The spin of five strongly repelling electrons on a seven-site cluster with 11 bonds

The seven sites have one orbital each, and the 11 bonds are 1–2–3–4–5–6, 1–3, 1–4, 2–5, 2–6, 3–7 and 4–6. The Hamiltonian is H = −t Σ hᵢⱼ + U Σ nᵢ↑nᵢ↓, where hᵢⱼ = Σσ (c†ᵢσ cⱼσ + h.c.) hops along a bond. Here t = 1, so energies are in units of t.

This finite Hubbard model holds five electrons, and E(S) is its lowest energy with total spin S. Which spin does the ground state have at large U, and from which U on can that be proved?

Each U that suffices for the proof is rounded up, as are bounds marked ≤. Ratios come from the printed numbers.

The one-electron levels are −3.4184, −1.2372, −0.1420, 0, 1, 1.3731 and 2.4245. The fully polarized state fills the lowest five, for an energy of −3.7976 at any U. Let T be the hopping, P project on states with no doubly occupied site, and Q = 1 − P. At U = ∞ only PTP is left.

S | multiplets in P | in Q | lowest of T | lowest of PTP
1/2 | 105 | 385 | −9.4532 | −4.5956
3/2 | 84 | 140 | −8.2160 | −4.2919
5/2 | 21 | 0 | −3.7976 | −3.7976

The doublet wins at U = ∞, and since that state feels no repulsion, its energy E* ≈ −4.5956 is an upper bound at every U. For another spin, let γ be the height of PTP above E*, and κ the depth of T below E*, so that Q(H − E*)Q ≥ U − κ. With B = QTP, the Schur complement shows that this spin lies above E* once U > κ + ‖B(PTP − E*)⁻¹B†‖, and more crudely once U > κ + ‖B‖²/γ. For S = 3/2 the crude value is about 3.6204 + 16.213/0.3037. Keeping all of QHQ gives the exact U at which the spin passes E*. Each value is rounded up and verified (0.07 s in all), and covers every larger U. S = 5/2 has no states in Q, and stays above E*.

S | κ | γ | ‖B‖² | U that suffices: crude | with the resolvent | with all of QHQ
3/2 | 3.6204 | 0.3037 | 16.213 | 57.1 | 49.2 | 44.3

So the ground state is a doublet for every U ≥ 44.3. The crude test asks for 1.29 times that, and the resolvent for 1.11 times. The doublet's own energy is lower at finite U, and an upper bound found at one U holds for all smaller U. Using it in place of E* extends the proof a step at a time.

from U | E(1/2) ≤ | first other spin to reach it | proved down to U
44.3 | −4.9660 | 3/2 | 19.5
19.5 | −5.3930 | 3/2 | 11.4
11.4 | −5.8617 | 3/2 | 7.24
7.24 | −6.3885 | 3/2 | 4.62
4.62 | −6.9904 | 3/2 | 2.66
2.66 | −7.7268 | 3/2 | 0.93
0.93 | −8.7284 | none | 0

Together these prove S = 1/2 for all U ≥ 0. Uncertified values of E(S) − E*, for the spins that depend on U, are:

U | S = 1/2 | S = 3/2
1 | −4.084 | −3.097
2 | −3.466 | −2.649
5 | −2.286 | −1.699
10 | −1.407 | −0.917
20 | −0.780 | −0.353
50 | −0.330 | 0.034
100 | −0.168 | 0.169

Other electron numbers N < 7 go the same way. Near ties at U = ∞ are left undecided.

N | E* | other S | κ | γ | ‖B‖² | U with the resolvent | with all of QHQ
2 | −5.6201 (S = 0) | 1 | −0.9645 | 0.9645 | 0.00 | 0 | 0
3 | −6.0623 (S = 1/2) | 3/2 | −1.2647 | 1.2647 | 0.00 | 0 | 0
4 | −5.7262 (S = 0) | 1 | 2.4898 | 0.0566 | 16.65 | 222 | 217
4 | the same | 2 | −0.9286 | 0.9286 | 0.00 | 0 | 0
6 | −3.054 (S = 0 or 1, within 0.01) | – | – | – | – | – | –